A strict-correlation bound on the ground state of two electrons hopping on 5 sites of a triangular lattice

A finite lattice model has two spin-polarized electrons, at most one per site. Along two unit vectors at 60°, the sites are A (1,0), B (2,0), C (1,1), D (0,2), E (1,2):

  A B
   C
  D E

The gate-screened pair energy 100(1/r − 1/√(r² + 9)) is rounded to w = 68, 29, 22 at squared distances r² = 1, 3, 4. A trap 7r² around C gives the rounded site energies v = A 7, B 7, C 0, D 7, E 7. With n_i counting the particles on site i, the Hamiltonian is Ĥ = T + Σ v_i n_i + W, where W is the total repulsion and T hops with amplitude −t = −30 along the bonds AB, AC, BC, CD, CE, DE. E₀ is its lowest eigenvalue.

Bounds are rounded outwards (lower ones down, upper ones up), and probabilities are rounded down. Gaps come from the printed numbers.

The pair energies are
   B  C  D  E
A 68 68 29 22
B    68 22 29
C       68 68
D          68

Upper bounds. Without hopping, a best configuration (list of occupied sites) is AE, with repulsion 22 and site energy 14, so E₀ ≤ 36. A trial vector from diagonalizing 10 states gives E₀ ≤ −56.164, with ⟨n⟩ = A 0.43, B 0.43, C 0.26, D 0.43, E 0.43 (rounding makes them total 1.98). Gaps are relative to the 92.164 that hopping gains.

Lower bounds. For any potential u, Ĥ = (T + Σ (v_i + u_i) n_i) + (W − Σ u_i n_i). The first part describes free fermions, and is at least the sum of its lowest filled levels, which are rounded down here. The second is classical, and is at least its minimum over the 10 configurations.
1. Take u = 0. The filled levels sum to −72.593 − 23.000 = −95.593. The classical minimum is 22, at AE (tied with BD). So E₀ ≥ −73.593 (gap 19%).
2. Take u = −v, which leaves bare hopping. The filled levels sum to −76.847 − 30.000 = −106.847. The classical minimum is 22 + 14 = 36, at AE (tied with BD). So E₀ ≥ −70.847 (gap 16%).
3. Take the mean field of the trial occupations, Σ_{j≠i} w_ij ⟨n_j⟩, rounded and shifted: u = (0, 0, 48, 0, 0). The filled levels sum to −57.216 − 23.000 = −80.216. The classical minimum is 68 − 48 = 20, at AC (tied with BC, CD and CE). So E₀ ≥ −60.216 (gap 4.4%).
4. Maximize over u, which is Kohn–Sham theory with the strictly correlated functional, and round: u = (0, 0, 46, 0, 0). The filled levels sum to −57.712 − 23.000 = −80.712. The classical minimum is 68 − 46 = 22, at AC (tied with AE, BC, BD, CD and CE). So E₀ ≥ −58.712 (gap 2.8%).

Before u is rounded, mixtures of the free ground states and of the classical minima share one density, A 0.44, B 0.44, C 0.25, D 0.44, E 0.44 (uncertified; rounding makes them total 2.01). The determinant of the filled levels is itself a trial state, with energy at most −56.0. The gap of 2.548 has two sources: the trial vector lies 0.075 above step 4's sum of levels and 2.473 above its classical minimum. Eight of the vector's likeliest configurations are
configuration | repulsion W | Σu | W − Σu above its minimum | probability
AE | 22 | 0 | 0 | 0.193
BD | 22 | 0 | 0 | 0.193
AD | 29 | 0 | 7 | 0.176
BE | 29 | 0 | 7 | 0.176
AC | 68 | 46 | 0 | 0.064
BC | 68 | 46 | 0 | 0.064
CD | 68 | 46 | 0 | 0.064
CE | 68 | 46 | 0 | 0.064

Changing the hopping, with u optimized anew and each gap relative to that hopping's gain:
t | E₀ ≥, with u = 0 | E₀ ≥, best u | E₀ ≤ | gap
1 | 27.3 | 33.90 | 35.40 | 250%
5 | 14.9 | 23.83 | 26.66 | 30%
15 | −20.3 | −7.37 | −4.59 | 6.8%
30 | −73.6 | −58.712 | −56.164 | 2.8%
50 | −144.8 | −128.96 | −126.53 | 1.5%
100 | −322.9 | −306.24 | −303.92 | 0.68%